Quantum bond vibrations in an acyclic C₁₂H₁₄⁻ skeleton

In a Su–Schrieffer–Heeger model without Coulomb terms, 13 π electrons in all, each of spin ½, move on 12 carbon atoms, bonded along 1–2–3–4–5–6–7–8–9, 5–10–11–12. The one-electron matrix h has −t on each of the 11 bonds, and each t is the coordinate of its own untruncated oscillator, with the potential (t − 1)²/κ and the quantum ω. In units of an unstrained bond's hopping, κ = 0.4 and ω = 0.1. Enclose the ground energy E, counted from the free oscillators' zero-point energy.

Bounds are rounded outwards (lower ones down, upper ones up), and both terms of a bond's energy are rounded so as to lower it. The tables' gaps come from the printed numbers.

At t = 1, det(x + h) = (x² − x − 1)(x² + x − 1)(x⁸ − 8x⁶ + 19x⁴ − 14x² + 1). The occupied Hückel levels are −2.093, −1.618, −1.514, −1.118, −0.618, −0.282, 0.282, the last singly, which before rounding give −14.203. A Lewis structure that doubles 1–2, 3–4, 5–10, 6–7, 8–9, at t = 1.4, gives E ≤ −5·2.4 = −12.

At any geometry the electrons' energy is at least −tr|X| + μ, with X = h − μ, and tr|X| ≤ tr(A + XA⁻¹X)/2 for every matrix A > 0. That is quadratic in the t's, so H lies above a set of softened harmonic oscillators. For μ = 0 and a diagonal A, each atom adds −A/2. A bond gains −ct², with c the mean of 1/A on its two atoms, and its ground energy is −c/(1 − κc) + (ω/2)(√(1 − κc) − 1).
A = 1.8, as in McClelland's bound, gives E ≥ −12·0.9 − 11(0.7143 + 0.006) = −18.7233. Better, take A = 1.4 on the three atoms with one bond, 1.8 on the eight atoms with two bonds and 2.2 on the one atom with three bonds:
three bonds of type 1–2: c = 40/63, 1 − κc = 47/63, energy −0.8511 − 0.0069
five bonds of type 2–2: c = 5/9, 1 − κc = 7/9, energy −0.7143 − 0.006
three bonds of type 2–3: c = 50/99, 1 − κc = 79/99, energy −0.633 − 0.0054
So E ≥ −(3·1.4 + 8·1.8 + 1·2.2)/2 − 3·0.858 − 5·0.7203 − 3·0.6384 = −18.4907.

From above, relaxing the bonds to t = 1 + κp, with p the bond order, moves the levels to −2.58, −2.05, −1.92, −1.43, −0.86, −0.40, 0.40, at an elastic cost of 1.933. From the unrounded levels, that determinant gives E ≤ −16.123, and mixing in states with one phonon and one electron–hole pair gives E ≤ −16.148 (30 ms). The tables give upper minus lower bound relative to the upper bound's gain over Hückel, here 1.945. The choice A = |X|, with μ at the Fermi level, makes the inequality exact at one geometry, but here μ lies on the half-filled level, so |X| is singular. The first two rows are worked above, and the last bound is a separate certificate with a full matrix A.
A | E ≥ | gap
a number | −18.7233 | 132%
by number of bonds | −18.4907 | 120%
optimized (20 ms) | −16.360 | 11%

The optimized A leaves frequencies of 0.48, 0.58, 0.62, 0.63, 0.67, 0.72, 0.81, 0.85, 0.87, 0.87, 0.89 times ω. Against the determinant it loses 0.237, 36% of that in the potential's minimum and 64% in zero-point energy, while the phonon admixture gains 0.025. Uncertified:
bonds | relaxed t | mean t in the lower bound
1–2, 8–9 | 1.35 | 1.34
2–3, 7–8 | 1.19 | 1.19
3–4, 6–7 | 1.30 | 1.30
4–5, 5–6 | 1.20 | 1.20
5–10 | 1.23 | 1.23
10–11 | 1.22 | 1.22
11–12 | 1.32 | 1.32

one change | range of relaxed t | E ≥, optimized A | E ≤ | gap
ω = 0.03 | as above | −16.242 | −16.131 | 5.8%
ω = 0.3 | as above | −16.621 | −16.190 | 22%
ω = 0.5 | as above | −16.847 | −16.224 | 31%
ω = 1 | as above | −17.348 | −16.289 | 51%
κ = 0.1 | 1.05 to 1.08 | −14.772 | −14.688 | 17%
κ = 0.2 | 1.10 to 1.17 | −15.305 | −15.173 | 14%
κ = 0.3 | 1.14 to 1.26 | −15.833 | −15.660 | 12%
κ = 1.2 | 1.48 to 2.08 | −20.594 | −20.085 | 8.7%
κ = 1.5 | 1.56 to 2.37 | −22.212 | −21.577 | 8.6%